Bounds from closed walks for the Hubbard model on a chain with four-rings and four sites per cell at n = 1

Spin-½ electrons move on an infinite one-dimensional lattice with sites A, B, C and D in each cell. Each cell's bonds, with the far end's cell offset in brackets, are of five types:
  α: A–B, C–D(1), with t = 1
  β: B–C, with t = 1
  γ: A–D(1), with t = 1
  δ: D–A(1), with t = 1
  ζ: A–D, with t = 1.5
Coordination numbers are 4 for A and D, and 2 for B and C.

  H = −Σ_bonds t T_ij + Σ_sites U d_i,

with T_ij = Σ_σ (c†_iσ c_jσ + h.c.), n_i = n_i↑ + n_i↓ and d_i = n_i↑ n_i↓. Here U = 1. There is n = 1 electron per site, and e is the ground-state energy per site. What do closed walks prove about e and ⟨d⟩?

Bounds are rounded outwards (lower ones down, upper ones up). Gaps come from the printed bounds, as does the percentage after “at least”, which is rounded down.

The Langer–Mattis bound. The lattice is bipartite, with A and C on one side and B and D on the other, so averaging over particle–hole conjugation makes every ⟨n_iσ⟩ = ½. Then b_iσ = (2n_i,−σ − 1)c_iσ has {b, b†} = 1 and ⟨{c, b†}⟩ = 0, so c and b obey Pauli's principle as two orbitals would. Since d = (c†b + b†c)/4 + n_σ/2, H is quadratic in them apart from U/4 per site, and a level ε of the hopping matrix gives the block [[ε, 0.125], [0.125, 0]] for each spin. Filling the negative levels gives
  e ≥ 0.25 − avg √(ε² + 0.0625),
where avg is the mean over that matrix's spectrum. The Fermi sea in a staggered magnetic field ±Δ has ⟨d_i⟩ = ¼ − m_i², m_i being its staggered shift of ⟨n_i↑⟩. With |U|m² ≥ 2Δm − Δ²/|U|,
  e ≤ 0.25 + Δ² − avg √(ε² + Δ²).

At wave number k the levels solve ε⁴ − (7.25 + 6 cos k + 2 cos 2k)ε² + 3.25 + 3 cos k = 0. Let w count the walks of j steps to each site, weighted by the product of their t. Then Σw², averaged over the start, is M_2j = avg ε^2j.
  From A (and likewise D), by j:
    1: 1.5 on D; 1 on D(−1), B, D(1). Σw² = 5.25.
    2: 5.25 on A; 3 on A(−1), A(1); 2 on C; 1.5 on C(−1); 1 on A(−2), C(−2), A(2). Σw² = 54.8125.
    3: 15.375 on D; 12.75 on D(1); 11.75 on D(−1); 7.25 on B; 4.5 on D(−2), B(−1), D(2); 3 on B(1); 2 on B(−2); 1 on D(−3), B(2), D(3). Σw² ≈ 666.33.
    4: 54.8125 on A; 42 on A(−1), A(1); 21.5 on A(−2), A(2); 20 on C; 19.875 on C(−1); 13.75 on C(−2); 7.5 on C(1); 6 on A(−3), A(3); 4.5 on C(−3); 2 on C(2); 1 on A(−4), C(−4), A(4). Σw² ≈ 8596.5.
  From B (and likewise C), by j:
    1: 1 on A, C. Σw² = 2.
    2: 2 on B, D(1); 1.5 on D; 1 on D(−1). Σw² = 11.25.
    3: 7.25 on A; 4.5 on A(1); 4 on C; 3 on A(−1); 2 on A(2); 1.5 on C(−1); 1 on A(−2), C(−2). Σw² = 106.0625.
    4: 20 on D(1); 19.875 on D; 13.75 on D(−1); 11.25 on B; 7.5 on D(2); 4.5 on D(−2), B(−1), B(1); 2 on B(−2), B(2), D(3); 1 on D(−3). Σw² ≈ 1240.6.
    5: 74.8125 on A; 61.875 on A(1); 49.5 on A(−1); 35.25 on A(2); 31.25 on C; 24.375 on C(−1); 23.5 on A(−2); 15.75 on C(−2); 12 on C(1); 10.5 on A(3); 6 on A(−3); 4.5 on C(−3); 4 on C(2); 2 on A(4); 1 on A(−4), C(−4). Σw² ≈ 15822.
Carried on to j = 6, this gives M_2 = (2 × 5.25 + 2 × 2)/4 = 3.625, M_4 = (2 × 54.8125 + 2 × 11.25)/4 = 33.03125, M_6 = 49433/128, M_8 ≈ 4918.6, M_10 ≈ 65129 and M_12 ≈ 881570. Numbers marked ≈ are rounded from exact fractions, which the later steps use.

In x = ε², the square root has negative even derivatives and positive odd ones. So Gauss's quadrature overestimates its mean, and Radau's, with an extra node at x = 0, underestimates it.
  One Gauss node, at M_2: e ≥ 0.25 − √(3.625 + 0.0625) ≥ −1.6703.
  One Radau node, at M_4/M_2 = 1057/116 with weight M_2²/M_4 = 841/2114, and Δ = 0.3: 0.25 + 0.09 − (1273/2114) × 0.3 − (841/2114)√(1057/116 + 0.09) gives e ≤ −1.0474.
More nodes are zeros of the orthogonal polynomials P_(j+1) = εP_j − a_j P_(j−1), with a_j = 3.625, 1273/232, 158154/36917, ≈3.0279, ≈3.8740, ≈3.6846. An equation with ≈ has rounded coefficients, and the nodes solve the exact one. Each sum is of weight × square root, and its bound is certified from unrounded values.
  Gauss, to M_6: 5092x² − 68213x + 79077 = 0 at 1.28194 and 12.11417; 0.78370 × 1.15950 + 0.21630 × 3.48951 ≈ 1.66348, so e ≥ −1.4135.
  Radau, to M_8, Δ = 0.23: x² − 16.424x + 43.12 ≈ 0 at 3.28077 and 13.14322; 0.38530 × 0.23000 + 0.45162 × 1.82583 + 0.16308 × 3.63265 ≈ 1.50561, so e ≤ −1.2027.
  Gauss, to M_10: x³ − 20.298x² + 95.016x − 60.162 ≈ 0 at 0.74842, 5.88103 and 13.66854; 0.64163 × 0.90051 + 0.22518 × 2.43794 + 0.13319 × 3.70554 ≈ 1.62031, so e ≥ −1.3704.
  Radau, to M_12, Δ = 0.18: x³ − 23.983x² + 155.53x − 219.04 ≈ 0 at 1.94364, 8.06441 and 13.97453; 0.27947 × 0.18000 + 0.46634 × 1.40572 + 0.14103 × 2.84549 + 0.11316 × 3.74258 ≈ 1.53066, so e ≤ −1.2482.
Walks of 16 steps give −1.3556 ≤ e ≤ −1.2763, and of 24 steps give −1.3512 ≤ e ≤ −1.3071, and of 32 steps give −1.3495 ≤ e ≤ −1.3109, in <0.1 s. By Radau's rule the lower formula is at most −1.3475.

Anderson's bound instead spreads one cell of H − μN over equivalent terms of an operator h on the sites A0 B0 C0 A1 D1 A2, numbered from 1, and takes its lowest level over all particle numbers. Sites are named by position, so B1 is site B of cell 1. The best weights, at μ = 0.5, round to
  h = −0.57 T_12 − 1.43 T_35 − T_23 − T_15 − T_56 − 1.5 T_45 − 0.1 d_1 + 2.1 d_5 + 1.04 d_2 + 0.96 d_3 + 0.05 n_1 − 1.05 n_5 − 0.52 n_2 − 0.48 n_3.
With 0, 1, 2, … electrons the lowest levels are about 0.00, −3.28, −6.07, −7.12, −7.939, −7.939, −7.939, −7.939, −7.939, −7.12, −6.07, −3.28, 0.00. The proved minimum gives e ≥ [−7.9387 + 0.5 × 4]/4 ≥ −1.4847. A separate certificate, not shown, has less rounded coefficients, and its own minimum over all particle numbers gives −1.4844.
Below, U varies, and the best bounds' gap is relative to |upper bound|.
U | Langer–Mattis | cluster | upper bound | gap
0.25 | −1.5083 | −1.6552 | −1.4976 | 0.71%
0.5 | −1.4517 | −1.5961 | −1.4353 | 1.1%
1 | −1.3495 | −1.4844 | −1.3109 | 2.9%
2 | −1.1822 | −1.2866 | −1.0662 | 11%
4 | −0.9453 | −0.9818 | −0.7217 | 31%
The cluster is better in no row. At large U the two formulas tend to −7.25/|U| and −3.625/|U|.

At U = 1, a matrix-product state of bond dimension 100 improves the upper bound to −1.3314, so at least 53% of the gap between the two 32-step bounds lies on the upper side. Thus −1.3495 ≤ e ≤ −1.3314. The lower bound comes from walks of 32 steps, by a separate certificate that is not shown. Since e is concave in U with slope ⟨d⟩, the chord to U = 2 gives ⟨d⟩ ≥ (−1.1822 + 1.3314)/1 ≥ 0.149, and that to U = 0.25 gives ⟨d⟩ ≤ (−1.3314 + 1.5083)/0.75 ≤ 0.236. Uncertified, the 32-step lower bound's slope is 0.191, and the best trial state has 0.219.